Building a superpotential for the Lennard-Jones (8,4) potential, one function at a time

In the continuum in three dimensions, H = −∇² + V(r) (ħ = 1, mass ½), with V(r) = 30(1/r⁸ − 2/r⁴). Bound the lowest level E with ℓ = 0 and with ℓ = 1 by factorizing H. Errors are relative to the binding energy.

Bounds are rounded outwards (lower ones down, upper ones up). Errors come from the printed numbers, unless stated otherwise.

For ℓ = 0 and any φ(r), let A = d/dr − 1/r + φ. On reduced radial functions H = A†A + L, where L = V + φ′ + 2φ/r − φ², so E ≥ inf L (Barta), as A†A ≥ 0. If the solution of Au = 0 has a finite norm and energy, it gives the upper bound ⟨L⟩. Maximizing inf L is a convex problem. Of 30 candidate terms, each step adds the one that does best and can be rounded and proved in interval arithmetic, with near ties going to the shorter formula. A few of the others, picked by rank, are compared with it, using unrounded and uncertified optima. The tables give each step's bounds, L at a few radii, and the time to round and prove the lower bound. Errors are measured from the middle of the node count's interval.

1. Alone, e^(−5r) leaves an error of 118%. Using r/(25 + r²) instead would make it about the same, and using r e^(−0.04r²) instead would make it about the same. With φ = −212e^(−5r), L = 30/r⁸ − 60/r⁴ − 424e^(−5r)/r + 1060e^(−5r) − 44944e^(−10r) ≥ −27.8, tightest at r ≈ 1.0.
2. Adding r/(4 + r²) removes 97% of the error. That gain would be 99.9% as large with r e^(−0.5r), 96% with e^(−0.2r) and 38% with 1/r⁴. With φ = −596e^(−5r) + 13.3r/(4 + r²), L = 30/r⁸ − 60/r⁴ + 39.9/(4 + r²) − 203.49r²/(4 + r²)² − 1192e^(−5r)/r + 2980e^(−5r) + 15853.6r e^(−5r)/(4 + r²) − 355216e^(−10r) ≥ −13.2, tightest at r ≈ 1.3.
3. Adding 1/r⁴ removes 34% of the error. That gain would be 70% as large with r e^(−0.04r²), 31% with 1/(2 + r) and 19% with a constant. With φ = −367e^(−5r) + 14.8r/(4 + r²) − 1.81/r⁴, L = 26.7239/r⁸ + 3.62/r⁵ − 60/r⁴ + 53.576/(r³(4 + r²)) + 44.4/(4 + r²) − 248.64r²/(4 + r²)² − 1328.54e^(−5r)/r⁴ − 734e^(−5r)/r + 1835e^(−5r) + 10863.2r e^(−5r)/(4 + r²) − 134689e^(−10r) ≥ −13.05, tightest at r ≈ 0.97 and 1.4.

A validated node count gives −12.7618 < E < −12.7617.
step | lower | error | upper | error | L(0.8) | L(1) | L(1.2) | L(1.5) | L(2) | time
1 | −27.8 | 118% | u ∉ L² | – | 27.0 | −27.8 | −20.5 | −10.3 | −3.6 | 9 ms
2 | −13.2 | 3.4% | ∞ | – | −6.93 | −12.87 | −13.11 | −12.81 | −11.08 | 20 ms
3 | −13.05 | 2.3% | −12.732 | 0.23% | −4.90 | −13.02 | −12.95 | −13.01 | −12.50 | 30 ms

Refitting without one term multiplies the final unrounded error by 4.3 (e^(−5r)), 34 (r/(4 + r²)) and 1.5 (1/r⁴). At step 3 the dual optimum (uncertified), the lowest-energy distribution that these terms can't rule out, puts probabilities 0.38 and 0.62 at r ≈ 0.96 and 1.4. Its ⟨r⟩ ≈ 1.23 and ⟨V⟩ ≈ −19.5 compare with the true 1.24 and −19.2.

For ℓ = 1, L = V + φ′ + 4φ/r − φ².

1. Alone, r e^(−0.04r²) leaves an error of 114%. Using r/(25 + r²) instead would make it about the same, and using r e^(−0.2r) instead would make it about the same. With φ = 2r e^(−0.04r²), L = 30/r⁸ − 60/r⁴ + 10e^(−0.04r²) − 0.16r²e^(−0.04r²) − 4r²e^(−0.08r²) ≥ −24.3, tightest at r ≈ 1.0.
2. Adding e^(−5r) removes 53% of the error. That gain would be 73% as large with 1/r⁴. With φ = 2.19r e^(−0.04r²) − 370e^(−5r), L = 30/r⁸ − 60/r⁴ + 10.95e^(−0.04r²) − 0.1752r²e^(−0.04r²) − 4.7961r²e^(−0.08r²) − 1480e^(−5r)/r + 1850e^(−5r) + 1620.6r e^(−r(5 + 0.04r)) − 136900e^(−10r) ≥ −17.4, tightest at r ≈ 0.99 and 3.8.
3. Adding r e^(−r) removes 94% of the error. That gain would be 99.9% as large with e^(−0.2r). With φ = 1.54r e^(−0.04r²) − 561e^(−5r) + 5.14r e^(−r), φ′ = 0.0616(25 − 2r²)e^(−0.04r²) + 2805e^(−5r) + 5.14(1 − r)e^(−r) and L ≥ −11.67, tightest at r ≈ 0.94 and 1.3.

A validated node count gives −11.334 < E < −11.333.
step | lower | error | upper | error | L(0.8) | L(1) | L(1.2) | L(1.5) | L(2) | time
1 | −24.3 | 114% | u ∉ L² | – | 39.5 | −24.2 | −17.9 | −9.4 | −7.3 | 9 ms
2 | −17.4 | 54% | u ∉ L² | – | 17.2 | −17.3 | −12.8 | −8.4 | −8.7 | 20 ms
3 | −11.67 | 3.0% | u ∉ L² | – | −2.77 | −11.54 | −11.55 | −11.56 | −11.25 | 40 ms

At step 3 the dual optimum (uncertified), the lowest-energy distribution that these terms can't rule out, puts probabilities 0.2990, 0.6886 and 0.0124 at r ≈ 0.9464, 1.345 and 2.868. Its ⟨r⟩ ≈ 1.24 and ⟨V⟩ ≈ −19.1 compare with the true 1.25 and −18.9.